An expectation value from energy bounds for a linear rotor in an axial field

(a) A linear rotor has H = L² + V with V = −2 cos θ − cos³θ, in units of its rotational constant. E₀ is its lowest energy. Enclose ⟨cos θ⟩₀, the average in the eigenstate of energy E₀.
(b) As in (a), with V = −6 cos θ − cos³θ.
(c) As in (a), with V = −16 cos θ − cos³θ.

Bounds are rounded outwards (lower ones down, upper ones up). Gaps and percentages come from the rounded numbers as printed.

(a) The ground state has no node, so work among functions of θ alone. Here ∇²ψ = ψ″ + ψ′ cot θ, with weight sin θ. With c = cos θ ∈ [−1, 1], V = −c³ − 2c.

If H + λO ≥ e, then E₀ + λ⟨O⟩₀ ≥ e. With an upper bound on E₀, each sign of λ bounds ⟨O⟩₀ from one side. Here O = c. Take ψ = 1 + 5c/4 + c²/2, so that ψ′ = (−c − 5/4) sin θ. Averaging over the normalized measure, ⟨cⁿ⁺²⟩/⟨cⁿ⟩ = (n + 1)/(n + 3) and odd moments vanish, so ⟨c²⟩ = 1/3, ⟨c⁴⟩ = 1/5 and ⟨c⁶⟩ = 1/7. Then
  norm = ⟨c⁴/4 + 5c³/4 + 41c²/16 + 5c/2 + 1⟩ = 1/20 + 41/48 + 1 = 457/240
  kinetic = ⟨−c⁴ − 5c³/2 − 9c²/16 + 5c/2 + 25/16⟩ = −1/5 − 3/16 + 25/16 = 47/40
  potential = ⟨−c⁷/4 − 5c⁶/4 − 49c⁵/16 − 5c⁴ − 49c³/8 − 5c² − 2c⟩ = −5/28 − 1 − 5/3 = −239/84
and E₀ ≤ (47/40 − 239/84)/(457/240) = −2806/3199 < −0.8771. That decimal is used below.

For real W(θ), integrating ‖ψ′ + Wψ‖² by parts gives H = A†A + U, with A = d/dθ + W and U = V + div W − W², where div W = W′ + W cot θ. As A†A ≥ 0, H ≥ inf U, and a number lies under U if the difference can be written with no negative term.

With λ = 1, V becomes −c³ − c. For W = (4c²/25 + 16/25) sin θ,
  div W = 16c³/25 + 24c/25 and W² = −16c⁶/625 − 112c⁴/625 − 128c²/625 + 256/625
  U = 16c⁶/625 + 112c⁴/625 − 9c³/25 + 128c²/625 − c/25 − 256/625
  U + 21/50 = (1/26)(c − 13/25)² + c²(c − 5/6)²[(16/625)(c + 5/6)² + 1208/5625] + c²(2131/438750 − 7c/3375) ≥ 0
so H + O ≥ −21/50 = −0.42. Hence ⟨O⟩₀ ≥ (−21/50 + 0.8771) = 4571/10000 > 0.457.

With λ = −2, V becomes −c³ − 4c. For W = (7/5) sin θ,
  div W = 14c/5 and W² = 49/25 − 49c²/25
  U = −c³ + 49c²/25 − 6c/5 − 49/25
  U + 11/5 = −c³ + 49c²/25 − 6c/5 + 6/25 = (1 − c)[(c − 12/25)² + 6/625] ≥ 0
so H − 2O ≥ −11/5 = −2.2. Hence ⟨O⟩₀ ≤ (−11/5 + 0.8771)/(−2) = 13229/20000 < 0.662.

So 0.457 ≤ ⟨cos θ⟩₀ ≤ 0.662, a gap of 52% of the observable's standard deviation (0.393). Numerically (uncertified) ⟨cos θ⟩₀ ≈ 0.5589. On the same scale the lower bound misses it by 26%, and the upper by 26%.

(b) With c = cos θ ∈ [−1, 1], V = −c³ − 6c.

Take ψ = 1 + 3c + 2c², so that ψ′ = (−4c − 3) sin θ. Averaging over the normalized measure, ⟨cⁿ⁺²⟩/⟨cⁿ⟩ = (n + 1)/(n + 3) and odd moments vanish, so ⟨c²⟩ = 1/3, ⟨c⁴⟩ = 1/5 and ⟨c⁶⟩ = 1/7. Then
  norm = ⟨4c⁴ + 12c³ + 13c² + 6c + 1⟩ = 4/5 + 13/3 + 1 = 92/15
  kinetic = ⟨−16c⁴ − 24c³ + 7c² + 24c + 9⟩ = −16/5 + 7/3 + 9 = 122/15
  potential = ⟨−4c⁷ − 12c⁶ − 37c⁵ − 78c⁴ − 79c³ − 36c² − 6c⟩ = −12/7 − 78/5 − 12 = −1026/35
and E₀ ≤ (122/15 − 1026/35)/(92/15) = −556/161 < −3.453. That decimal is used below.

With λ = 2, V becomes −c³ − 4c. For W = (7/5) sin θ,
  div W = 14c/5 and W² = 49/25 − 49c²/25
  U = −c³ + 49c²/25 − 6c/5 − 49/25
  U + 11/5 = −c³ + 49c²/25 − 6c/5 + 6/25 = (1 − c)[(c − 12/25)² + 6/625] ≥ 0
so H + 2O ≥ −11/5 = −2.2. Hence ⟨O⟩₀ ≥ (−11/5 + 3.453)/2 = 1253/2000 > 0.626.

With λ = −5, V becomes −c³ − 11c. For W = (66/25 − 9c/25) sin θ,
  div W = −27c²/25 + 132c/25 + 9/25 and W² = −81c⁴/625 + 1188c³/625 − 171c²/25 − 1188c/625 + 4356/625
  U = 81c⁴/625 − 1813c³/625 + 144c²/25 − 2387c/625 − 4131/625
  U + 186/25 = (1 − c)[(c − 2/3)²(1368/4375 − 81c/625) + (16/7)(c − 11/20)²] ≥ 0
so H − 5O ≥ −186/25 = −7.44. Hence ⟨O⟩₀ ≤ (−186/25 + 3.453)/(−5) = 3987/5000 < 0.798.

So 0.626 ≤ ⟨cos θ⟩₀ ≤ 0.798, a gap of 68% of the observable's standard deviation (0.253). Numerically (uncertified) ⟨cos θ⟩₀ ≈ 0.7320. On the same scale the lower bound misses it by 42%, and the upper by 26%.

(c) With c = cos θ ∈ [−1, 1], V = −c³ − 16c.

Take ψ = 1 + 5c + 5c², so that ψ′ = (−10c − 5) sin θ. Averaging over the normalized measure, ⟨cⁿ⁺²⟩/⟨cⁿ⟩ = (n + 1)/(n + 3) and odd moments vanish, so ⟨c²⟩ = 1/3, ⟨c⁴⟩ = 1/5 and ⟨c⁶⟩ = 1/7. Then
  norm = ⟨25c⁴ + 50c³ + 35c² + 10c + 1⟩ = 5 + 35/3 + 1 = 53/3
  kinetic = ⟨−100c⁴ − 100c³ + 75c² + 100c + 25⟩ = −20 + 25 + 25 = 30
  potential = ⟨−25c⁷ − 50c⁶ − 435c⁵ − 810c⁴ − 561c³ − 160c² − 16c⟩ = −50/7 − 162 − 160/3 = −4672/21
and E₀ ≤ (30 − 4672/21)/(53/3) = −4042/371 < −10.89. That decimal is used below.

With λ = 12, V becomes −c³ − 4c. For W = (7/5) sin θ,
  div W = 14c/5 and W² = 49/25 − 49c²/25
  U = −c³ + 49c²/25 − 6c/5 − 49/25
  U + 11/5 = −c³ + 49c²/25 − 6c/5 + 6/25 = (1 − c)[(c − 12/25)² + 6/625] ≥ 0
so H + 12O ≥ −11/5 = −2.2. Hence ⟨O⟩₀ ≥ (−11/5 + 10.89)/12 = 869/1200 > 0.724.

With λ = −28, V becomes −c³ − 44c. For W = (9/2) sin θ,
  div W = 9c and W² = 81/4 − 81c²/4
  U = −c³ + 81c²/4 − 35c − 81/4
  U + 289/8 = −c³ + 81c²/4 − 35c + 127/8 = (c − 5/6)²(31/12 − c) + 16(c − 15/16)² + 1/54 ≥ 0
so H − 28O ≥ −289/8 = −36.125. Hence ⟨O⟩₀ ≤ (−289/8 + 10.89)/(−28) = 721/800 < 0.902.

So 0.724 ≤ ⟨cos θ⟩₀ ≤ 0.902, a gap of 109% of the observable's standard deviation (0.163). Numerically (uncertified) ⟨cos θ⟩₀ ≈ 0.8307. On the same scale the lower bound misses it by 65%, and the upper by 44%.